Chiral XY chain with a biquadratic coupling in the potential (1 − cos x) + 0.2(1 − cos 2x)

An infinite classical chain has planar spins at angles xᵢ, and H = Σ [W(xᵢ₊₁ − xᵢ) + V(xᵢ)], with W(d) = 1 − cos(d − a) + 0.5(1 − cos 2d) and V(x) = (1 − cos x) + 0.2(1 − cos 2x). Bound the least energy per site, E₀, over all configurations and mean twists, for a = 30°, 70°, 95°, 120°, 130° and 170°.

Bounds are rounded outwards (lower ones down, upper ones up). Gaps come from the printed bounds.

Give the link from x to y the energy W(y − x) + (V(x) + V(y))/2 + u(y) − u(x). For any bounded u the last two terms telescope, so the cheapest link bounds E₀ from below. The symmetry (x, y) → (−y, −x) allows an odd u, so take u = Σ bₘ sin mx, with m = 1 to n. A linear program chooses the bₘ, and interval arithmetic on a refined grid, with a bound on the curvature between its points, proves each minimum. By periodicity only |y − x − a| ≤ π matters.

For a = 30°, the trial state, from a search of periodic ones, has every x = 0°. It gives E₀ ≤ 0.13398, while states with mean steps of 51.4° and 60° lie 559% and 653% higher (such comparisons use unrounded energies, and omit rivals with periods over 7 sites, which can lie closer or slightly lower). With u = 0 a cheapest link runs from about −4° to 4°, and changes sin x by 0.14, which a chain cannot do on average. Percentages are relative to the upper bound.

n | bₘ | lower bound | gap
0 | – | 0.0963 | 28%
1 | 0.5 | 0.13397 | 0.0075%

For a = 70°, the trial state has every x = 0°. It gives E₀ ≤ 0.65798, while states with mean steps of 51.4° and 60° lie 57% and 67% higher. With u = 0 a cheapest link runs from about −10° to 10°, and changes sin x by 0.35.

n | bₘ | lower bound | gap
0 | – | 0.501 | 24%
1 | 0.95 | 0.65796 | 0.0030%

For a = 95°, the trial state has every x = 0°. It gives E₀ ≤ 1.08716, while states with mean steps of 51.4° and 60° lie 11% and 13% higher. With u = 0 a cheapest link runs from about −12° to 12°, and changes sin x by 0.42.

n | bₘ | lower bound | gap
0 | – | 0.878 | 19%
1 | 0.6 | 1.0543 | 3.0%
2 | 0.6, 0.2 | 1.08715 | 0.00092%

For a = 120°, the trial state takes x = 13.9°, 180°, 346.1° and repeats 360° further on, a mean step of 120°. It gives E₀ ≤ 1.36309, while states with mean steps of 102.9° and 90° lie 0.26% and 0.60% higher. With u = 0 a cheapest link runs from about −13° to 13°, and changes sin x by 0.45. A step is skipped if the linear program's unrounded optimum gains under 0.1% on the step before.

n | bₘ | lower bound | gap
0 | – | 1.3077 | 4.1%
1 | 0.12 | 1.35761 | 0.40%
2 | – | gains under 0.1% | –
3 | −0.0230, −0.0095, 0.0580 | 1.35945 | 0.27%
5 | not listed | 1.36192 | 0.086%

For a = 130°, the trial state takes x = 0°, 171.6°, 343.8°, 376.2°, 548.4° and repeats 720° further on, a mean step of 144°. It gives E₀ ≤ 1.33180, while states with mean steps of 154.3° and 120° lie 0.23% and 0.85% higher. With u = 0 a cheapest link runs from about −160° to 3°, and changes sin x by 0.39.

n | bₘ | lower bound | gap
0 | – | 1.2411 | 6.8%
1 | 0.07 | 1.2545 | 5.8%
2 | 0.069, −0.186 | 1.32552 | 0.47%
3 | 0.146, −0.181, −0.032 | 1.32747 | 0.33%
5 | not listed | 1.33092 | 0.066%

For a = 170°, the trial state takes x = 0°, 180° and repeats 360° further on, a mean step of 180°. It gives E₀ ≤ 1.01520, while states with mean steps of 154.3° and 144° lie 13% and 19% higher. With u = 0 a cheapest link runs from about −176° to 0°, and changes sin x by 0.070.

n | bₘ | lower bound | gap
0 | – | 1.00994 | 0.52%
1 | – | gains under 0.1% | –
2 | 0, −0.1 | 1.01507 | 0.013%

The lower bounds took 4 s.